Two-electron density-matrix bounds for tropone (C₇H₆O), (8e, 8o)

The model geometry is planar C2v, with these bond lengths in Å: C1–O 1.23; C1–C2, C1–C7 1.46; C2–C3, C6–C7 1.35; C3–C4, C5–C6 1.42; C4–C5 1.36; C2–H1, C7–H6 1.08; C3–H2, C6–H5 1.08; C4–H3, C5–H4 1.08. Angles: C7–C1–C2 121°, C3–C2–C1 131°, H1–C2–C1 111°, H2–C3–C2 116°, H3–C4–C3 115°. H is the Coulomb Hamiltonian of 8 electrons in the 8 natural orbitals of a ¹A₁ CASSCF/6-31G solution, with 24 inner orbitals (14 a₁, 10 b₂) kept full. This finite model is defined by its integrals in double precision, and its lower bounds say nothing about the continuum.

Orbitals (C2v labels; main atomic weights):
1 (b₁): π(C–O, C–C); C3/C6 2p 26%, C4/C5 2p 25%, C2/C7 2p 24%
2 (b₁): π(C1–O, C4–C5); O 2p 34%, C4/C5 2p 33%, C1 2p 24%
3 (a₂): π(C2–C3, C6–C7); C3/C6 2p 53%, C2/C7 2p 41%
4 (b₁): mixed π; C4/C5 2p 34%, C2/C7 2p 31%, O 2p 22%
5 (a₂): mixed π; C4/C5 2p 45%, C2/C7 2p 43%
6 (b₁): π*(C1–O); C3/C6 2p 38%, O 2p 24%, C1 2p 23%
7 (a₂): π*(C–C); C4/C5 2p 49%, C3/C6 2p 35%
8 (b₁): π*(C–O, C–C); C2/C7 2p 35%, C1 2p 33%, C3/C6 2p 17%

The determinant Φ with occupations |22220000⟩ lies at −343.2471 hartree. E is H's lowest singlet eigenvalue, in millihartree (mEh) from there, and −E will be called the correlation energy. How closely does each positivity condition bound E, and what does it forbid?

Energy bounds are rounded outwards (lower ones down, upper ones up). The gaps and percentages that follow come from the printed numbers, and are rounded down where marked ≥.

⟨H⟩ is linear in the one- and two-electron density matrices (the moments), so its minimum under conditions that every state obeys is a lower bound, here certified in interval arithmetic. The minimizing moments are called the optimum. With annihilators a, occupations n = a†a and their total N, ⟨B†B⟩ ≥ 0 for any linear combination B of monomials aa (D), a†a† (Q) or a†a (G). For aaa (T1) or a†aa (T2), the three-electron terms cancel in ⟨B†B + BB†⟩ ≥ 0. The moments are spin-invariant, and obey the sum rules ⟨X(N − 8)⟩ = ⟨XS_z⟩ = 0 for X = 1 or a†a. So the 8 electrons form 10 singlet and 18 triplet pairs, as do the 8 holes. The 583 distinct moments fill blocks of these sizes.
operators | A₁ | A₂ | B₁ | B₂
D, Q, spin 0 | 21 | 0 | 0 | 15
D, Q, spin 1 | 13 | 0 | 0 | 15
G, spin 0 | 34 | 0 | 0 | 30
G, spin 1 | 34 | 0 | 0 | 30
T1, spin 1/2 | 0 | 83 | 85 | 0
T1, spin 3/2 | 0 | 31 | 25 | 0
T2, spin 1/2 | 0 | 252 | 260 | 0
T2, spin 3/2 | 0 | 114 | 110 | 0

H couples Φ by V = 45 mEh to a function with occupations |22202000⟩ that lies Δ = 410 above it, so those two alone reach about Δ/2 − √(V² + Δ²/4) = −4.9. Full CI (900 ¹A₁ functions) gives a state Ψ with the leading weights |22220000⟩ 0.818, |22202000⟩ 0.021, |22111100⟩ 0.018, |12211010⟩ 0.012, |22200200⟩ 0.011, |21210200⟩ 0.0086 and occupations 1.946, 1.919, 1.906, 1.840, 0.153, 0.128, 0.055, 0.053. Ψ proves E ≤ −126.924 and is numerically exact, so a lower bound's gap to that is its own slack. Among cheaper upper bounds, CISD (81 functions) gives −112.6, CISDT (289 functions) gives −114.2 and CISDTQ (611 functions) gives −126.28.

In the ladder, Pauli caps each spin orbital at one electron. An eigenvalue is the least value of a condition's mean square over B with coefficients of norm 1, and the last column has those below −10⁻⁵ of the next two conditions, at each optimum.
conditions | E ≥ | gap | gap over −E | seconds | eigenvalues
D | −3082 | 2955.076 | 2328% | 0.2 | Q −3.0, G −12
D+Pauli | −2253 | 2126.076 | 1675% | 0.1 | Q −1.0, G −5.5
DQ | −1058 | 931.076 | 734% | 0.1 | G −3.0, T1 −0.50
DG | −148.5 | 21.576 | 17% | 0.2 | Q −0.034, T1 −0.036
DQG | −142.91 | 15.986 | 13% | 0.2 | T1 −0.018, T2 −0.029
DQG+T1 | −132.35 | 5.426 | 4.3% | 0.6 | T2 −0.0057
DQG+T2 | −127.579 | 0.655 | 0.52% | 5.0 | T1 −0.00007
DQG+T1+T2 | −127.576 | 0.652 | 0.51% | 4.4 | –

D alone lets orbital 2 [π(C1–O, C4–C5)] hold 3.89 electrons, and Pauli closes 28% of the D gap.

The D+Pauli optimum violates Q, for example on orbitals 1 [π(C–O, C–C)] and 4 [mixed π]. For B = a†₁↑a†₄↑, B†B = (1−n₁↑)(1−n₄↑) = 1 − n₁↑ − n₄↑ + n₁↑n₄↑ has the mean 0.002 in Ψ, but −0.839 in that optimum. In all, Q closes 56% of the D+Pauli gap. Imposing this inequality alone gives E ≥ −2199, or 4.5% of the gain from Q. All of Q on these 2 orbitals gives E ≥ −2197, or 4.7% of that gain.

The DQ optimum violates G, for example on orbitals 1 [π(C–O, C–C)], 3 [π(C2–C3, C6–C7)], 7 [π*(C–C)] and 8 [π*(C–O, C–C)]. Take B₁ = a†₃↓a₇↓ and B₂ = a†₁↑a₈↑.
rounded mean of | Ψ | DQ
B₁†B₁ = (1−n₃↓)n₇↓ = n₇↓ − n₃↓n₇↓ | 0.008 | −0.132
B₂†B₂ = (1−n₁↑)n₈↑ = n₈↑ − n₁↑n₈↑ | 0.005 | −0.140
B₁†B₂ = a†₇↓a₃↓a†₁↑a₈↑ = −a†₁↑a†₇↓a₈↑a₃↓ | 0.001 | 0.876
The last column's −0.140 for B₂ is already impossible, and the cross term makes it worse. For B = B₁ − B₂, ⟨B†B⟩ = −0.132 − 0.140 − 2×0.876 = −2.024, against 0.011 in Ψ. In all, G closes 98% of the DQ gap. Imposing this 2×2 block alone gains next to nothing. All of G on these 4 orbitals gives E ≥ −1045, or 1.4% of the gain from G.

The DG optimum violates Q, for example on orbitals 3 [π(C2–C3, C6–C7)], 4, 5 [mixed π] and 6 [π*(C1–O)]. Take B₁ = a†₆↑a†₆↓, B₂ = a†₅↑a†₅↓, B₃ = a†₄↑a†₄↓ and B₄ = a†₃↑a†₃↓.
rounded mean of | Ψ | DG
B₁†B₁ = (1−n₆↑)(1−n₆↓) = 1 − n₆↑ − n₆↓ + n₆↑n₆↓ | 0.908 | 0.896
B₂†B₂ = (1−n₅↑)(1−n₅↓) = 1 − n₅↑ − n₅↓ + n₅↑n₅↓ | 0.892 | 0.888
B₃†B₃ = (1−n₄↑)(1−n₄↓) = 1 − n₄↑ − n₄↓ + n₄↑n₄↓ | 0.040 | 0.058
B₄†B₄ = (1−n₃↑)(1−n₃↓) = 1 − n₃↑ − n₃↓ + n₃↑n₃↓ | 0.021 | 0.034
B₁†B₂ = a₆↓a₆↑a†₅↑a†₅↓ = a†₅↑a†₅↓a₆↓a₆↑ | 0.014 | 0.029
B₁†B₃ = a₆↓a₆↑a†₄↑a†₄↓ = a†₄↑a†₄↓a₆↓a₆↑ | −0.100 | −0.150
B₁†B₄ = a₆↓a₆↑a†₃↑a†₃↓ = a†₃↑a†₃↓a₆↓a₆↑ | −0.062 | −0.096
B₂†B₃ = a₅↓a₅↑a†₄↑a†₄↓ = a†₄↑a†₄↓a₅↓a₅↑ | −0.144 | −0.130
B₂†B₄ = a₅↓a₅↑a†₃↑a†₃↓ = a†₃↑a†₃↓a₅↓a₅↑ | −0.074 | −0.113
B₃†B₄ = a₄↓a₄↑a†₃↑a†₃↓ = a†₃↑a†₃↓a₄↓a₄↑ | 0.018 | 0.008
For B = B₁ + B₂ + 3B₃ + 3B₄, the last column gives ⟨B†B⟩ = 0.896 + 0.888 + 9×0.058 + 9×0.034 + 2×0.029 − 6×0.150 − 6×0.096 − 6×0.130 − 6×0.113 + 18×0.008 = −0.120, against 0.421 in Ψ. In all, Q closes 26% of the DG gap. Imposing this 4×4 block alone gains next to nothing. All of Q on these 4 orbitals gains next to nothing.

The DQG optimum violates T1, for example on orbitals 2 [π(C1–O, C4–C5)], 4 [mixed π], 6 [π*(C1–O)] and 8 [π*(C–O, C–C)]. Take B₁ = a₈↑a₄↑a₂↑ and B₂ = a₆↑a₄↑a₂↑ (braces are anticommutators).
rounded mean of | Ψ | DQG
{B₁†, B₁} = n₂↑n₄↑n₈↑ + (1−n₂↑)(1−n₄↑)(1−n₈↑) = 1 − n₂↑ − n₄↑ − n₈↑ + n₂↑n₄↑ + n₂↑n₈↑ + n₄↑n₈↑ | 0.0121 | 0.0108
{B₂†, B₂} = n₂↑n₄↑n₆↑ + (1−n₂↑)(1−n₄↑)(1−n₆↑) | 0.0175 | 0.0039
{B₁†, B₂} = [n₂↑n₄↑ − (1−n₂↑)(1−n₄↑)]a†₈↑a₆↑ = −(1 − n₂↑ − n₄↑)a†₈↑a₆↑ | −0.0082 | −0.0091
In the last column the cross term's size exceeds the Cauchy–Schwarz limit √(0.0108×0.0039) = 0.0065. For B = B₁ + B₂, ⟨B†B + BB†⟩ = 0.0108 + 0.0039 − 2×0.0091 = −0.0035, against 0.0132 in Ψ. In all, T1 closes 66% of the DQG gap. Imposing this 2×2 block alone gains next to nothing. All of T1 on these 4 orbitals gives E ≥ −142.87, or 0.4% of the gain from T1.

The DQG optimum violates T2, for example on orbitals 1 [π(C–O, C–C)], 3 [π(C2–C3, C6–C7)], 4, 5 [mixed π] and 6 [π*(C1–O)]. Take B₁ = a†₁↓a₆↑a₅↑, B₂ = a†₃↓a₄↑a₁↑ and B₃ = a†₁↓a₄↑a₃↑, with {B₁†, B₂} = 0.
rounded mean of | Ψ | DQG
{B₁†, B₁} = (1−n₁↓)n₅↑n₆↑ + n₁↓(1−n₅↑)(1−n₆↑) = n₁↓ − n₁↓n₅↑ − n₁↓n₆↑ + n₅↑n₆↑ | 0.8537 | 0.8721
{B₂†, B₂} = n₁↑(1−n₃↓)n₄↑ + (1−n₁↑)n₃↓(1−n₄↑) | 0.0238 | 0.0216
{B₃†, B₃} = (1−n₁↓)n₃↑n₄↑ + n₁↓(1−n₃↑)(1−n₄↑) | 0.0143 | 0.0082
{B₁†, B₃} = [(1−n₁↓) + n₁↓]a†₅↑a†₆↑a₄↑a₃↑ = a†₅↑a†₆↑a₄↑a₃↑ | −0.0365 | −0.0687
{B₂†, B₃} = −[n₄↑ + (1−n₄↑)]a†₁↑a†₁↓a₃↓a₃↑ = −a†₁↑a†₁↓a₃↓a₃↑ | −0.0079 | −0.0122
For B = B₁ + 4B₂ + 9B₃, the last column gives ⟨B†B + BB†⟩ = 0.8721 + 16×0.0216 + 81×0.0082 − 18×0.0687 − 72×0.0122 = −0.2331, against 1.1670 in Ψ. In all, T2 closes 96% of the DQG gap. Imposing this 3×3 block alone gives E ≥ −142.89, or 0.1% of the gain from T2. All of T2 on these 5 orbitals gives E ≥ −142.37, or 3.5% of that gain.

T2 closes 88% of the DQG+T1 gap. Its eigenvalue −0.0057 at that optimum belongs to B = 0.19 n₆↓a₄↑ − 0.17 a†₂↓a₄↓a₄↑ + 0.17 a†₈↓a₆↓a₆↑ + 0.17 n₆↑a₄↑ + 0.17 n₈↓a₂↑ + …

The optima's moments, here and above, are uncertified. In this selection, n with no arrow counts both spins, and S is an orbital's spin.
rounded mean of | Ψ | DQG+T1+T2 | DQG+T1 | DQG | DQ
n₁ | 1.946 | 1.946 | 1.945 | 1.939 | 1.000
n₂ | 1.919 | 1.918 | 1.913 | 1.913 | 1.000
n₃ | 1.906 | 1.904 | 1.899 | 1.896 | 1.000
n₄ | 1.840 | 1.837 | 1.825 | 1.808 | 1.000
n₅ | 0.153 | 0.156 | 0.167 | 0.176 | 1.000
n₆ | 0.128 | 0.130 | 0.141 | 0.146 | 1.000
n₇ | 0.055 | 0.055 | 0.056 | 0.062 | 1.000
n₈ | 0.053 | 0.054 | 0.054 | 0.059 | 1.000
a†₅↑a†₅↓a₄↓a₄↑ | −0.144 | −0.144 | −0.144 | −0.132 | 0.016
a†₆↑a†₆↓a₄↓a₄↑ | −0.100 | −0.102 | −0.111 | −0.132 | −0.164
a†₆↑a†₆↓a₂↓a₂↑ | −0.078 | −0.078 | −0.076 | −0.090 | 0.206
S₂·S₄ | −0.021 | −0.021 | −0.020 | −0.019 | 0.181
S₃·S₄ | −0.018 | −0.019 | −0.015 | −0.014 | −0.013

So −127.576 ≤ E ≤ −126.924. CISD provably holds at least 112.6/142.91 ≥ 78.7% of the correlation energy by DQG, and 112.6/127.576 ≥ 88.2% by DQG+T1+T2.